Two bosons and an impurity in a one-dimensional trap

Two identical bosons A of mass 1 and an atom B of mass 1 move on a continuous line, each in a harmonic trap with ħ = ω = 1. Pairs repel by gδ(x − x′), with g(AA) = 2 and g(AB) = 0.5. E is the lowest level of odd parity of the internal motion, without the centre of mass's ½.

Bounds are rounded outwards (lower ones down, upper ones up). Gaps come from the printed numbers.

In mass-scaled coordinates this is a plane oscillator, where a pair of reduced mass μ makes a δ line of strength γ = g√μ: 2√(1/2) = 1.4142 for AA and 0.5√(1/2) = 0.35355 for AB. Each ordering fills a wedge of angle φ, with cos²φ = (1/2) × (1/2)/1² = 1/4 (60.00°) for AAB and cos²φ = (1/2) × (1/2)/1² = 1/4 (60.00°) for ABA. Free levels are 2, 4, 4, 6, 6, 6, 8, 8, …, and hard cores on all three pairs give 1 + 180°/60.00° in AAB, so 2 ≤ E ≤ 4.

In the free state with (1, 0) quanta along and across AA, √π V = 1.4142 + 2 × 0.35355 × 1/4 ≈ 1.591, so first order estimates 2 + 1.591/√π = 2.898.

Weinstein weakens each line by letting it act on only n Hermite modes. With G their free resolvent, each negative eigenvalue of 1/γ + G(ε) is a level lifted above ε. Take ε = 2.61 and the mode x exp(−x²/2), which leaves 1.11 for the motion across. On one line G = Γ(−0.305)/2Γ(0.195) = −0.454052. Between lines whose directions differ by θ, √π G = Σⱼ C(2j, j) 4⁻ʲ cos²ʲ⁻¹θ (cos²θ − 2j sin²θ)/(2j + 2 − ε):
AA and AB, θ = 60.00°: √(1/4) × [−1/0.61 − (5/8)/1.39 − (33/128)/3.39 − (85/1024)/5.39 − 0.0246/7.39 + …], so the whole series gives G = −0.616299
AB and the other AB, θ = 180° − 60.00°: −√(1/4) × [−1/0.61 − (5/8)/1.39 − (33/128)/3.39 − (85/1024)/5.39 − 0.0246/7.39 + …], so G = 0.616299.
On AA and the normalized sum of the AB modes (whose coupling to AA gains √2), 1/γ + G = [[0.707107 − 0.454052, −0.871578], [−0.871578, 2.828427 − 0.454052 + 0.616299]], with eigenvalues −0.00088 and 3.24. Of one free level under 2.61, none can stay, so E ≥ 2.61. At 2.66, [[0.332, −0.829], [−0.829, 3.040]] lifts zero of one, too few.

Rayleigh–Ritz with polynomials in each wedge's polar coordinates gives upper bounds. Gaps are relative to the shift from 2, about 0.614.
n | trial functions | lower | upper | gap | time
1 | 4 | 2.610 | 2.695 | 14% | 70 ms
2 | 12 | 2.6139 | 2.6151 | 0.20% | 70 ms
4 | 40 | 2.614356 | 2.614421 | 0.011% | 90 ms
8 | 84 | 2.6144095 | 2.6144192 | 0.0016% | 0.12 s
16 | 180 | 2.6144175 | 2.6144191 | 0.00026% | 0.16 s
32 | 288 | 2.61441881 | 2.61441909 | 4.6×10⁻⁵% | 0.41 s
So 2.61441881 ≤ E ≤ 2.61441909. Eight modes give 2.084 without AA (whose trial ⟨V⟩ is 0.311) and 2.487 without AB (whose trial ⟨V⟩ is 0.107).

The same methods enclose the other low levels of this symmetry.
level | free | bounds (lower at n = 8) | all cores hard
second | 4 | [4.529915, 4.529940] | 3 + 180°/60.00° ≈ 6.000 in AAB
third | 4 | [4.617346, 4.617351] | 1 + 360°/60.00° ≈ 7.000 in AAB
fourth | 6 | [6.350750, 6.350751] | 1 + 360°/60.00° ≈ 7.000 in ABA
fifth | 6 | [6.478300, 6.478351] | 5 + 180°/60.00° ≈ 8.000 in AAB
sixth | 6 | [6.593253, 6.593262] | 3 + 360°/60.00° ≈ 9.000 in AAB

Scaling all couplings:
g(AA), g(AB) | lower at n = 16 | upper
0.2, 0.05 | 2.0859386 | 2.0859387
1, 0.25 | 2.3656260 | 2.3656264
4, 1 | 2.9328855 | 2.9328905
20, 5 | 3.637100 | 3.637114